Moment hierarchy for the spin-1 Heisenberg model on a 1/9-depleted simple cubic lattice, J = (1, 1, 1)

Spins 1 sit on an infinite simple cubic lattice with 1/9 of its sites removed. Its 3D cell has eight sites (A1, A2, B1 to B6), and B3(1,0,0) is B3 shifted by (1,0,0) cells. Each cell's 21 bonds form three symmetry classes:
class 1, J₁ = 1: A1–B1, A1–B2, A1–B3(1,0,0), A1–B4, A1–B5(1,0,0), A1–B6, A2–B1, A2–B2(0,1,0), A2–B3(1,1,0), A2–B4(0,1,1), A2–B5(1,1,1), A2–B6 (making sheets)
class 2, J₂ = 1: B1–B3, B1–B5(0,1,1), B2–B5, B2–B6(−1,−1,0), B3–B4(0,0,1), B4–B6(−1,0,0) (making hexagons)
class 3, J₃ = 1: B1–B6(−1,0,0), B2–B3, B4–B5 (making dimers)
H = Σ J Sᵢ·Sⱼ counts each bond once, with ħ = 1. Bound the ground-state energy per site, e.

Bounds and proved ranges are rounded outwards (lower ends down, upper ends up), and a tiny safety margin can shift even round values. Gaps and percentages come from the printed numbers.

Let c₁, c₂, c₃ be the means of ⟨S·S⟩ over each class. Then e = 1.5 c₁ + 0.75 c₂ + 0.375 c₃. Squares give a first bound. Their four-spin terms cancel by S×S = iS, and an unbonded pair is given its extreme S·S.
Let S be A1's spin, and L₁ the sum over B1, B2, B3(1,0,0), B4, B5(1,0,0), B6. For U = −7S − L₁ + iS×L₁ and V = 7 + S·L₁,
  0 ≤ U†·U + V² = 147 + 39S·L₁ + 3L₁².
On average S·L₁ = 6c₁ and L₁² ≤ 42, so 234c₁ ≥ −273.
Let S be B1's spin, and L₁ the sum over A1, A2, L₂ the sum over B3, B5(0,1,1) and L₃ the spin of B6(−1,0,0). For U = −5.7 S − 0.9 L₁ − L₂ − L₃ + iS×(0.9 L₁ + L₂ + L₃) and V = 5.7 + S·(0.9 L₁ + L₂ + L₃),
  0 ≤ U†·U + V² = 97.47 + 28.35 S·L₁ + 31.2 S·L₂ + 31.2 S·L₃ + 2.43 L₁² + 5.4 L₁·L₂ + 5.4 L₁·L₃ + 3L₂² + 6L₂·L₃ + 3L₃².
On average S·L₁ = 2c₁, S·L₂ = 2c₂, S·L₃ = c₃, L₁² ≤ 6, L₁·L₂ ≤ 4, L₁·L₃ ≤ 2, L₂² ≤ 6, L₂·L₃ ≤ 2 and L₃² = 2, so 56.7 c₁ + 62.4 c₂ + 31.2 c₃ ≥ −180.45.
Multiplying by 0.003498 and 0.01202 and adding gives e ≥ −3.12397 + R, with the remainder R = −0.00007 c₁ − 0.00005 c₂ − 0.00003 c₃ (rounded away from zero). Since c₁ ≤ 1, c₂ ≤ 1 and c₃ ≤ 1, R ≥ −0.00015. So e ≥ −3.1242.

Any state bounds e from above. These repeat a unit along the given cell vectors, perhaps with commuting or disjoint gates on top, so that interval arithmetic can evaluate them on the infinite lattice.
optimized unit | repeated by | e ≤
16 unentangled spins | (2,0,0) (0,1,0) (0,0,1) | −2.625 + 10⁻⁶
16 spins with 42 commuting gates exp(−iθSᶻSᶻ), one a bond, in local axes | (2,0,0) (0,1,0) (0,0,1) | −2.8853
one 10-site and one 6-site cluster | (2,0,0) (0,1,0) (0,0,1) | −2.7665
one 10-site and one 6-site cluster joined by five 3-site gates | (2,0,0) (0,1,0) (0,0,1) | −2.8411

The matrix ⟨P†Q⟩ over any list of operators is positive semidefinite in every state. A ground state averaged over symmetries keeps its energy, so entries can be equated under translations and 12 point operations, and many vanish or coincide by spin symmetries and time reversal. Optimizing over the remaining entries, or moments, is a semidefinite program, whose dual certificate is verified in interval arithmetic. Lists are centred on A1 and B1, with 1 included, and reach is the sum of an operator's sites' distances from the centre, in bonds. For example, with A1, B1, B2 as sites 0 to 2, the matrix's real part, summed over components, includes
P \ Q | S₀ | S₁ | S₂ | iS₀×S₁ | iS₀×S₂
S₀ | 2 | c₁ | c₁ | −c₁ | −c₁
S₁ | c₁ | 2 | ⟨S₁·S₂⟩ | c₁ | 0
S₂ | c₁ | ⟨S₁·S₂⟩ | 2 | 0 | c₁
iS₀×S₁ | −c₁ | c₁ | 0 | 4 − c₁ − ⟨(S₀·S₁)²⟩ | 2⟨S₁·S₂⟩ − Re⟨(S₀·S₁)(S₀·S₂)⟩
iS₀×S₂ | −c₁ | 0 | c₁ | 2⟨S₁·S₂⟩ − Re⟨(S₀·S₁)(S₀·S₂)⟩ | 4 − c₁ − ⟨(S₀·S₂)²⟩

rung | operators added (how many at each centre) | moments | e ≥ | relative gap to −2.8853 | uncertified c₁, c₂, c₃ | seconds
1 | Sᵢ to reach 1 (7+6) | 11 | −5.2501 | 82% | −2.00, −2.00, −2.00 | <0.1
2 | Sᵢ to reach 2 (22+21) | 53 | −5.2501 | 82% | −2.00, −2.00, −2.00 | <0.1
3 | Sᵢ·Sⱼ on bonds to reach 1 (6+5) | 66 | −5.2501 | 82% | −2.00, −2.00, −2.00 | <0.1
4 | Sᵢ×Sⱼ on bonds to reach 3 (30+27) | 289 | −3.1094 | 7.8% | −1.17, −1.20, −1.21 | 0.1
5 | rank-2 SᵢSⱼ on bonds to reach 1 (6+5) | 289 | −3.1094 | 7.8% | −1.17, −1.20, −1.21 | 0.1
6 | products of spins two steps apart to reach 2 (90+75) | 1116 | −2.9950 | 3.8% | −1.12, −1.16, −1.17 | 1
7 | three-spin products to reach 2 (60+40) | 1236 | −2.9912 | 3.7% | −1.12, −1.16, −1.17 | 1
8 | Sᵢ to reach 4 (117+111); Sᵢ·Sⱼ on bonds to reach 5 (84+84); rank-2 SᵢSⱼ on bonds to reach 3 (30+27) | 4280 | −2.9680 | 2.9% | −1.11, −1.15, −1.16 | 22
Rank 2 is the symmetric traceless part of the tensor product, and pairs two steps apart get all three products. Three-spin products live on connected triples, as Sᵢ(Sⱼ·Sₖ) and Sᵢ·(Sⱼ×Sₖ). The levels of a two-arm star require 2c₂ ≥ −3, but rungs 1, 2 and 3 have −4.00, −4.00 and −4.00. Rung 4 has −2.40. Here and below, a list inherits the bound of any list that it contains, where that is higher than its own solve gave.

Starting from rung 7's −2.9912, each group of operators is either dropped or extended by one shell, and the extensions' gains were used to choose rung 8:
operators | e ≥ if dropped | next reach (how many) | moments | e ≥ if extended
Sᵢ | −3.1444 | 3 (54+54) | 1766 | −2.9824
Sᵢ·Sⱼ on bonds | −3.0095 | 3 (30+27) | 1510 | −2.9909
Sᵢ×Sⱼ on bonds | −3.0676 | 5 (84+84) | 2955 | −2.9841
rank-2 SᵢSⱼ on bonds | −2.9912 | 3 (30+27) | 1510 | −2.9912
products of spins two steps apart | −3.0594 | not run | – | –
three-spin products | −2.9950 | 3 (156+128) | 2974 | −2.9837
Dropping Sᵢ costs most, 0.1532 or 145% of that rung's gap. Of the extensions that were run, that of Sᵢ gains most, 0.0088 or 8.3% of that rung's gap. Adding Sᵢ×Sⱼ on bonds gained 2.1407 at first, but only 0.0764 of that is lost by dropping them now.

Rung 8 raises the −3.1242 worked out above to −2.9680, with a separate certificate that isn't printed. So −2.9680 ≤ e ≤ −2.8853, which is 0.2603 to 0.3430 below the unentangled state's −2.625. Quantum Monte Carlo on 768 sites at temperature 1/20 gives an uncertified −2.9276 ± 0.0004, 49% of the way from the lower bound to the upper. Minimizing and maximizing a mean under rung 7 and e ≤ −2.8853 bounds it too.
symmetry-averaged mean | rung 8, uncertified | best trial state | proved range
c₁ | −1.115 | −1.089 | −1.157 to −1.003
c₂ | −1.147 | −1.113 | −1.305 to −0.910
c₃ | −1.162 | −1.113 | −1.473 to −0.782
S·S on A1–A2 (2 steps) | 0.912 | not run | ≥ 0.521
S·S on A1–B3 (2 steps) | 0.924 | not run | 0.699 to 0.998
S·S on A1–A1(1,0,0) (3 steps) | −0.904 | not run | −1.479 to −0.095 (valid, but the solve stopped short)
S·S on A1–B2(0,1,0) (3 steps) | −0.895 | not run | not run
S·S on A1–A1(0,1,0) (4 steps) | 0.882 | not run | not run

At other values of J₃, rung 7 and a state with commuting gates, its repeating unit and angles chosen afresh for each row, give these bounds, beside the rung's uncertified means:
J₃ | e ≥ | e ≤ | relative gap | c₁ | c₂ | c₃ | S·S on A1–A2
0.25 | −2.6866 | −2.5936 | 3.6% | −1.12 | −1.21 | −0.98 | 0.92
0.5 | −2.7820 | −2.6858 | 3.6% | −1.12 | −1.20 | −1.05 | 0.92
0.75 | −2.8838 | −2.7832 | 3.6% | −1.12 | −1.18 | −1.12 | 0.93
1.25 | −3.1036 | −2.9918 | 3.7% | −1.12 | −1.13 | −1.22 | 0.93
1.5 | −3.2204 | −3.1021 | 3.8% | −1.12 | −1.11 | −1.27 | 0.93
2 | −3.4652 | −3.3331 | 4.0% | −1.10 | −1.07 | −1.34 | 0.94